Moment hierarchy for the spin-1/2 Heisenberg model on a six-coordinated hexagonal net, J = (1, 0.6)

Spins 1/2 sit on an infinite six-coordinated hexagonal net. Its 3D cell has three sites (A1 to A3), and A2(2,1,0) is A2 shifted by (2,1,0) cells. Each cell's nine bonds form two symmetry classes:
class 1, J₁ = 1: A1–A2, A1–A2(2,1,0), A1–A3(0,0,1), A1–A3(1,−1,1), A2–A3, A2–A3(−1,−2,0) (making separate nets)
class 2, J₂ = 0.6: A1–A1(1,1,0), A2–A2(0,1,0), A3–A3(1,0,0) (making chains)
H = Σ J Sᵢ·Sⱼ counts each bond once, with ħ = 1. Bound the ground-state energy per site, e.

Bounds and proved ranges are rounded outwards (lower ends down, upper ends up), and a tiny safety margin can shift even round values. Gaps and percentages come from the printed numbers.

Let c₁, c₂ be the means of ⟨S·S⟩ over each class. Then e = 2c₁ + 0.6 c₂. Squares give a first bound. Their four-spin terms cancel by S×S = iS, and an unbonded pair is given its extreme S·S.
Let S be A1's spin, and L₁ the sum over A2, A2(2,1,0), A3(0,0,1), A3(1,−1,1) and L₂ the sum over A1(1,1,0), A1(−1,−1,0). For U = −3.47 S − 0.5 L₁ − 0.28 L₂ + iS×(L₁ + 0.56 L₂) and V = 1.74 + S·(L₁ + 0.56 L₂),
  0 ≤ U†·U + V² = 12.058275 + 11.89 S·L₁ + 7.1512 S·L₂ + L₁² + 1.12 L₁·L₂ + 0.3136 L₂².
On average S·L₁ = 4c₁, S·L₂ = 2c₂, L₁² ≤ 6, L₁·L₂ ≤ 2 and L₂² ≤ 2, so 47.56 c₁ + 14.3024 c₂ ≥ −20.925475.
Multiplying by 0.04205 gives e ≥ −0.87992 + R, with the remainder R = 0.00011 c₁ − 0.00142 c₂ (rounded away from zero). Since c₁ ≥ −3/4 and c₂ ≤ 1/4, R ≥ −0.00044. So e ≥ −0.8804.

Any state bounds e from above. These repeat a unit along the given cell vectors, perhaps with commuting or disjoint gates on top, so that interval arithmetic can evaluate them on the infinite lattice.
optimized unit | repeated by | e ≤
nine unentangled spins | (1,2,0) (1,1,−1) (1,−1,0) | −0.5448
nine spins with 27 commuting gates exp(−iθSᶻSᶻ), one a bond, in local axes | (1,2,0) (1,1,−1) (1,−1,0) | −0.6747
one 9-site cluster | (1,2,0) (1,1,−1) (1,−1,0) | −0.6046
one 9-site cluster joined by one 4-site, one 3-site and one 2-site gate | (1,2,0) (1,1,−1) (1,−1,0) | −0.6461

The matrix ⟨P†Q⟩ over any list of operators is positive semidefinite in every state. A ground state averaged over symmetries keeps its energy, so entries can be equated under translations and 6 point operations, and many vanish or coincide by spin symmetries and time reversal. Optimizing over the remaining entries, or moments, is a semidefinite program, whose dual certificate is verified in interval arithmetic. The list is centred on A1, with 1 included, and reach is the sum of an operator's sites' distances from the centre, in bonds. For example, with A1, A2, A1(1,1,0) as sites 0 to 2, the matrix's real part, summed over components, includes
P \ Q | S₀ | S₁ | S₂ | iS₀×S₁ | iS₀×S₂
S₀ | 3/4 | c₁ | c₂ | −c₁ | −c₂
S₁ | c₁ | 3/4 | ⟨S₁·S₂⟩ | c₁ | 0
S₂ | c₂ | ⟨S₁·S₂⟩ | 3/4 | 0 | c₂
iS₀×S₁ | −c₁ | c₁ | 0 | 3/8 − (1/2)c₁ | (1/2)⟨S₁·S₂⟩
iS₀×S₂ | −c₂ | 0 | c₂ | (1/2)⟨S₁·S₂⟩ | 3/8 − (1/2)c₂

rung | operators added (how many) | moments | e ≥ | relative gap to −0.6747 | uncertified c₁, c₂ | seconds
1 | Sᵢ to reach 1 (7) | 11 | −1.9501 | 189% | −0.75, −0.75 | <0.1
2 | Sᵢ to reach 2 (37) | 87 | −1.7251 | 156% | −0.75, −0.38 | <0.1
3 | Sᵢ·Sⱼ on bonds to reach 3 (36) | 295 | −1.1302 | 68% | −0.50, −0.23 | 0.1
4 | Sᵢ×Sⱼ on bonds to reach 1 (6) | 295 | −0.8261 | 22% | −0.36, −0.17 | 0.1
5 | rank-2 SᵢSⱼ on bonds to reach 1 (6) | 295 | −0.8261 | 22% | −0.36, −0.17 | 0.1
6 | products of spins two steps apart to reach 2 (135) | 1382 | −0.7897 | 17% | −0.34, −0.17 | 2
7 | three-spin products to reach 2 (60) | 1382 | −0.7897 | 17% | −0.34, −0.17 | 3
8 | Sᵢ·Sⱼ on bonds to reach 4 (41); Sᵢ×Sⱼ on bonds to reach 4 (41); rank-2 SᵢSⱼ on bonds to reach 4 (41); products of spins two steps apart to reach 3 (165); three-spin products to reach 3 (180) | 3562 | −0.7629 | 13% | −0.33, −0.16 | 22
Rank 2 is the symmetric traceless part of the tensor product, and pairs two steps apart get all three products. Three-spin products live on connected triples, as Sᵢ(Sⱼ·Sₖ) and Sᵢ·(Sⱼ×Sₖ). The levels of a four-arm star require 4c₁ ≥ −1.5, but rungs 1, 2 and 3 have −3.00, −3.00 and −2.00. Rung 4 has −1.44.

Starting from rung 7's −0.7897, each group of operators is either dropped or extended by one shell, and the extensions' gains were used to choose rung 8:
operators | e ≥ if dropped | next reach (how many) | moments | e ≥ if extended
Sᵢ | −0.7897 | not run | – | –
Sᵢ·Sⱼ on bonds | −0.7897 | 4 (41) | 1476 | −0.7897
Sᵢ×Sⱼ on bonds | −0.7897 | 3 (36) | 2620 | −0.7692
rank-2 SᵢSⱼ on bonds | −0.7897 | 3 (36) | 2620 | −0.7897
products of spins two steps apart | −0.8223 | 3 (165) | 1930 | −0.7896
three-spin products | −0.7897 | 3 (180) | 2620 | −0.7703
Dropping products of spins two steps apart costs most, 0.0326 or 28% of that rung's gap. Of the extensions that were run, that of Sᵢ×Sⱼ on bonds gains most, 0.0205 or 18% of that rung's gap. Adding Sᵢ·Sⱼ on bonds gained 0.5949 at first, but none of that is lost by dropping them now.

Rung 8 raises the −0.8804 worked out above to −0.7629, with a separate certificate that isn't printed. So −0.7629 ≤ e ≤ −0.6747, which is 0.1299 to 0.2181 below the unentangled state's −0.5448. Minimizing and maximizing a mean under rung 7 and e ≤ −0.6747 bounds it too.
symmetry-averaged mean | rung 8, uncertified | best trial state | proved range
c₁ | −0.333 | −0.299 | −0.359 to −0.232
c₂ | −0.162 | −0.129 | −0.351 to 0.069
S·S on A1–A2(1,0,0) (2 steps) | 0.106 | not run | −0.134 to 0.163
S·S on A1–A2(0,1,0) (2 steps) | 0.122 | not run | −0.135 to 0.206
S·S on A1–A1(1,0,0) (3 steps) | −0.109 | not run | ≥ −0.445
S·S on A1–A1(0,1,0) (3 steps) | −0.104 | not run | ≥ −0.460

At other values of J₂, rung 7 and a state with commuting gates, its repeating unit and angles chosen afresh for each row, give these bounds, beside the rung's uncertified means:
J₂ | e ≥ | e ≤ | relative gap | c₁ | c₂ | S·S on A1–A2(1,0,0)
0 | −0.7164 | −0.6394 | 12% | −0.36 | 0.00 | −0.0001
0.2 | −0.7335 | −0.6278 | 17% | −0.36 | −0.11 | 0.10
0.4 | −0.7589 | −0.6500 | 17% | −0.35 | −0.14 | 0.11
0.8 | −0.8256 | −0.7017 | 18% | −0.34 | −0.19 | 0.11
1 | −0.8670 | −0.7310 | 19% | −0.32 | −0.22 | 0.11
1.4 | −0.9670 | −0.7958 | 22% | −0.29 | −0.28 | 0.10